Delsarte–Yudin and Cohn–Woo three-point bounds for 25 particles on the sphere S¹³ with the Riesz repulsion 1/r^(3/2)

N = 25 classical particles lie on the unit sphere in ℝ¹⁴, and r is the chord between two. The energy E sums 1/r^(3/2) over all 300 pairs, and E₀ is its minimum.

Bounds are rounded outwards (lower ones down, upper ones up). The percentages that pairs and triples leave or close come from the printed bounds.

With t = x·y = 1 − r²/2, a pair has f(t) = 1/(2 − 2t)^(3/4). The zonal polynomials of S¹³ are P₁ = t, P₂ = (14t² − 1)/13, P₃ = (16t³ − 3t)/13, P₄ = (96t⁴ − 32t² + 1)/65, … By the addition theorem, each structure factor S_k = 1 + (2/25) Σ_pairs P_k(t) is a sum of squares. For h = Σ c_k P_k,
E = 312.5 c₀ − 12.5 h(1) + Σ_pairs (f − h) + 12.5 Σ_(k≥1) c_k S_k,
so E₀ ≥ 312.5 c₀ − 12.5 h(1) if h ≤ f and c₁, c₂, … ≥ 0.

Where should h touch f? The uniform moments are ⟨t^j⟩ = 0, 1/14, 0, … If S₁ to S_m vanished, a particle's 24 partners would have Σ t^j = 25⟨t^j⟩ − 1 = −1, 11/14, −1, … up to j = m. Rule m, the Gauss or Radau quadrature for these sums, puts w partners at each root t of a polynomial. As f's derivatives are nonnegative, its Hermite interpolant there is an h ≤ f. Each has c_k ≥ 0, and proves E₀ ≥ 12.5 Σ w f. The last column is the rule's own 1 + Σ w P_(m+1)(t), which no real configuration can make negative. All entries are calculated from the unrounded t and w.
m | polynomial | t (w) | f(t) | lower bound | S_(m+1)
1 | 24t + 1 | −1/24 (24) | 0.5767 | 173.00 | −0.80
2 | (t + 1)(322t + 3) | −1 (0.78), −0.009 (23.22) | 0.3536, 0.5905 | 174.823 | 0.27
At m = 3, 140t² + 182t + 3 has a root outside (−1, 1). Rule 2 has S₄ = 2.1, S₅ = 0.20, S₆ = 1.7, S₇ = 0.22, S₈ = 1.8, and nothing negative up to k = 14, so by duality those degrees add nothing.

For an explicit h of degree 2, round the nodes to −1, 0, 0 (doubled where h is tangent). Calculated unrounded and shown to 5 decimals, f's divided differences are
order 0: 0.35355, 0.5946, 0.5946
order 1: 0.24105, 0.44595
order 2: 0.2049
h = 0.35355 + 0.24105(t + 1) + 0.2049(t + 1)t
= 0.5946 + 0.44595t + 0.2049t²
= 0.60924 + 0.44595 P₁ + 0.19027 P₂.
Here f − h = (t + 1)t² f⁽³⁾(ξ)/6 ≥ 0, h(1) = 1.24546 and E₀ ≥ 174.81.

Could real particles follow rule 2? Call its shells A, B. The polynomials ℓ_a = Σ ℓ_ak P_k that are 1 on shell a and 0 on the others are −0.0094 − 1.0094 P₁, 1.0094 + 1.0094 P₁. Sums of their products would be uniform averages, so a pair in shell c, at t, would carry 25 Σ ℓ_ak ℓ_bk P_k(t)/n_k − ℓ_a(1)δ_bc − ℓ_b(1)δ_ac triangles with the other sides a and b, where n_k = 1, 14 counts harmonics. The table uses the unrounded t and ℓ.
ab on c | Gram determinant | count
AA on A | −4 | 0.22
AB on A | −1.019 | −0.437
BB on A | −0.0003 | 23.653
AA on B | −1.019 | −0.015
AB on B | −0.0003 | 0.798
BB on B | 1 | 21.418
The count is negative for AB on A and AA on B. The count is positive, although a negative determinant forbids the triangle, for AA on A, BB on A and AB on B.

For three distinct particles x, y, z let u = x·y, v = x·z, p = y·z − uv and q = (1 − u²)(1 − v²). The zonal polynomials of the azimuths about x become Q₀ = 1, Q₁ = p, Q₂ = (13p² − q)/12, Q₃ = (5p³ − pq)/4, Q₄ = (85p⁴ − 30p²q + q²)/56, Q₅ = (323p⁵ − 170p³q + 15pq²)/168, … Averaged over triples, M_k[i, j] = 23⟨u^i v^j Q_k⟩ + ⟨u^(i+j) (1 − u²)^k⟩ is positive semidefinite, by the same addition theorem, and the Gram determinant requires q ≥ p². A semidefinite program adds this up to total degree D, and interval arithmetic verifies its bound.
D | moments | nearest shells t (w) with w > 0.06, uncertified | lower bound | seconds
4 | 10 | −1 (0.8), −0.05 (3.2), −0.002 (20) | 174.855 | 0.09
6 | 22 | −0.97 (0.8), −0.04 (4.4), −1×10⁻⁵ (18.8) | 174.900 | 0.3
8 | 40 | −1 (0.3), −0.97 (0.5), −0.37 (0.4), −0.004 (22.8) | 174.9537 | 0.5
10 | 66 | −1 (0.7), −0.24 (1.1), 0 (22.2) | 174.9577 | 1.3
12 | 101 | −1 (0.7), −0.24 (1.1), 0 (22.2) | no gain | 1.9
14 | 146 | −1 (0.7), −0.24 (1.1), 0 (22.2) | no gain | 3.0

The best of 1000 numerical descents has, numerically, 2 kinds of site (16 + 9). Its pairs lie at t = −1 (×8), −1/2 (×9), 0 (×283), where f = 0.3536, 0.4387, 0.5946. Its verified energy gives 174.9577 ≤ E₀ ≤ 175.0495. Random positions average 188.62, so the correlation energy (the amount that the upper bound saves) is 13.57. Pairs alone leave 1.7% of the correlation energy. Triples close 14.1% of that at D = 4, 34.0% at D = 6, 57.7% at D = 8, 59.5% at D = 10, 59.5% at D = 12 and 59.5% at D = 14, leaving 0.68%.

At D = 8 the gain over pairs (uncertified) falls to 15% without M₁ and 12% without M₂. It stays above 95% without any one of q ≥ p², M₀, M₃ and M₄. At D = 12, S₁ to S₄ are 0, 0.022, 0.30, 2.1 in the relaxed optimum (where 0 means under 10⁻⁴) and 0, 0.037, 0.33, 2.0 in the trial. On the trial, the certificate's slack comes from M₂ (75%), pairs off the contacts (10%), penalized triangles (10%) and smaller terms (5%). No pair's slack can exceed the gap, so interval bounds on it show that a ground state has every r ≥ 0.4.